Temple and Schur bounds for Ni₃Mn as a centred triangle

Site 1 is Mn²⁺ (s = 5/2); sites 2, 3, 4 are Ni²⁺ (s = 1). H = Σ J Sᵢ·Sⱼ over 6 bonds (model values, cm⁻¹):
J = 16 on 1–2
J = 12 on 1–3, 1–4
J = 4 on 2–3
J = 3 on 2–4, 3–4
Bound E(S), the lowest energy of total spin S, and find the ground state's spin.

Bounds are rounded outwards (lower ones down, upper ones up), and the squared elements w and the terms of Schur's sum are rounded up. Errors and differences come from the printed numbers.

With S(…) summing spins, H is H₀ = 4 S₂·S₃ + 3 S(2,3)·S₄ + 12 S₁·S(2,3,4) plus V = 4 S₁·S₂. If S(2,3) and S(2,3,4) have spins a and b, H₀ has Kambe's levels ε = 0.5 a(a+1) − 4.5 b(b+1) + 6 S(S+1) − 63.5. Also 4 S₁·S₂ ≥ −4×1×(5/2 + 1) = −14.

By Weyl, a sector's nth level is at least its nth ε − 14; ρ is this bound for n = 2. Its first Kambe state has ⟨H⟩ = η ≥ E, where each bond of V adds J × projection factors × the dot product of the groups it joins. V's squared elements w to other states follow from 6j symbols, and only nonzero ones are listed. Temple gives E ≥ η − Σw/(ρ − η) if η < ρ. The Schur complement gives E ≥ L if L < ρ and Σ w/(ε − 14 − L) ≤ η − L.

S = 1/2, 3 multiplets: (a, b) = (2, 3) at ε = −110, (1, 2) at −85, (2, 2) at −83.
  η = −110 + 4×(1/3)×(−10) = −370/3, between −123.3334 and −123.3333, and ρ = −99.
  To (1, 2) at −85: w = 4²×7/24 < 4.667
  To (2, 2) at −83: w = 4²×7/72 < 1.556
  Temple: E ≥ −123.3334 − 6.223/24.3333 ≥ −123.590.
  Schur: L = −123.582 works, as 4.667/24.582 + 1.556/26.582 ≤ 0.1899 + 0.0586 = 0.2485 ≤ 0.2486.

S = 3/2, 6 multiplets: (a, b) = (2, 3) at ε = −92, (1, 2) at −67, (2, 2) at −65, (0, 1) at −50, …
  η = −92 + 4×(1/3)×(−17/2) = −310/3, between −103.3334 and −103.3333, and ρ = −81.
  To (1, 2) at −67: w = 4²×16/15 < 17.07
  To (2, 2) at −65: w = 4²×16/45 < 5.689
  Temple: E ≥ −103.3334 − 22.759/22.3333 ≥ −104.353.
  Schur: L = −104.292 works, as 17.07/23.292 + 5.689/25.292 ≤ 0.7329 + 0.225 = 0.9579 ≤ 0.9586.

Diagonalization certifies −123.5147 ≤ E(1/2) ≤ −123.5146. Errors from that upper end, relative to η − E ≈ −123.3333 + 123.5146 = 0.1813, with Schur and Ritz keeping the lowest Kambe states exactly:
  Weyl: ≥ −124 (268%)
  Temple: ≥ −123.590 (42%)
  1 state: ≥ −123.582 (37%), ≤ −123.3333 (100%)
  2 states: ≥ −123.5177 (1.7%), ≤ −123.481 (19%)
Second-order perturbation theory, −123.3333 − 4.667/25 − 1.556/27 ≈ −123.578, is too low by 35% of η − E.

For other spins Weyl gives E(5/2) ≥ −76 from (2, 3), E(7/2) ≥ −34 from (2, 3), E(9/2) ≥ 20 from (2, 3), and no less for the rest. So S = 1/2 is lowest, by between −104.292 + 123.5146 = 19.2226 and −103.3333 + 123.5147 = 20.1814 cm⁻¹.